A renormalized lower bound for the spin-½ XXZ J₁–J₂ chain with a field along x

Each site n ∈ ℤ has a spin Sₙ of length ½ (ħ = 1), and

H = Σₙ [−(SˣₙSˣₙ₊₁ + SʸₙSʸₙ₊₁) − 0.5 SᶻₙSᶻₙ₊₁ + SˣₙSˣₙ₊₂ + SʸₙSʸₙ₊₂ + 0.5 SᶻₙSᶻₙ₊₂ − 1.5 Sˣₙ].

Bound the ground-state energy per site, e, by consistent marginals that a matrix-product tensor compresses.

Bounds are rounded outwards (lower ones down, upper ones up). Gaps come from the printed numbers.

Take the matrix-product state with A(↑) = [[5, −1], [1, −2]] and A(↓) = [[5, 1], [−1, −2]]. On the entries 11, 12, 22 of a symmetric M, its transfer map M → ΣAMAᵀ is [[50, 0, 2], [0, −22, 0], [2, 0, 8]], with leading eigenvalue 29 + √445 ≈ 50.10. Contracting with the fixed point [[0.955, 0], [0, 0.045]] (shown rounded) on both sides gives ⟨SˣₙSˣₙ₊₁ + SʸₙSʸₙ₊₁⟩ = 0.26694, ⟨SᶻₙSᶻₙ₊₁⟩ = −0.02064, ⟨SˣₙSˣₙ₊₂ + SʸₙSʸₙ₊₂⟩ = 0.23960, ⟨SᶻₙSᶻₙ₊₂⟩ = 0.00907 and ⟨Sˣₙ⟩ = 0.49622, so e ≤ −0.7568. Bond dimension χ = 32 gives e ≤ −0.758688. The best product state found has −0.750000, which puts the correlation energy at about 0.008688. Gaps to −0.758688, in brackets below, are fractions of that.

Minimizing the energy over density matrices of a window whose left and right marginals agree gives e ≥ −0.7638 on 3 sites (59%), −0.7605 on 4 (21%), −0.7604 on 5 (20%), −0.75924 on 6 (6.4%) and −0.75911 on 7 (4.9%), the last in 2 s.

Beyond six sites, keep only ω = (1⊗W⊗1)ρ(1⊗W⊗1)ᵀ, of side 4χ², where W sends the inner spins to the product of their matrices: ↑↑ → [[24, −3], [3, 3]], ↑↓ → [[26, 7], [7, 5]], ↓↑ → [[26, −7], [−7, 5]], ↓↓ → [[24, 3], [−3, 3]], and so on. If R and L multiply in one more spin's matrix on the right and on the left, the next length's ω′ ⪰ 0 has tr_right ω′ = (1⊗R)ω(1⊗R)ᵀ and tr_left ω′ = (L⊗1)ω(L⊗1)ᵀ. The state is also averaged over the rotation by π about x, which the six-site ρ must respect. The true state meets all these conditions whatever the tensor, so each entry below is a lower bound on e. A column ends when it stalls, closes the gap or grows costly.

sites | side of ρ | the tensor above | a χ = 3 tensor with energy −0.758677 | a χ = 4 tensor with energy −0.758686
8 | 256 | −0.75907 (4.4%), 0.2 s | −0.75889 (2.3%), 0.5 s | −0.75889 (2.3%), 3 s
12 | 4096 | −0.75904 (4.1%), 0.3 s | −0.758712 (0.28%), 1 s | −0.758712 (0.28%), 10 s
16 | 65536 | −0.75904 (4.1%), 0.4 s | −0.758691 (0.035%), 2 s | −0.758691 (0.035%), 19 s

Compression leaves a gap of 0.000003 at best in this table, 141 times smaller than the 0.000422 of seven full sites. A random χ = 2 tensor gives −0.75922 (6.1%) on 12 sites. Altogether −0.758691 ≤ e ≤ −0.758688. The lower bound comes from the table's entry for 16 sites and χ = 4, and the upper from the state with χ = 32, by separate certificates that are not printed.

uncertified mean | optimum on 16 sites, χ = 4 | a trial state of large χ
SˣₙSˣₙ₊₁ + SʸₙSʸₙ₊₁ | 0.2663 | 0.2663
SᶻₙSᶻₙ₊₁ | −0.0216 | −0.0216
SˣₙSˣₙ₊₂ + SʸₙSʸₙ₊₂ | 0.2315 | 0.2315
SᶻₙSᶻₙ₊₂ | 0.0134 | 0.0134
Sˣₙ | 0.4943 | 0.4943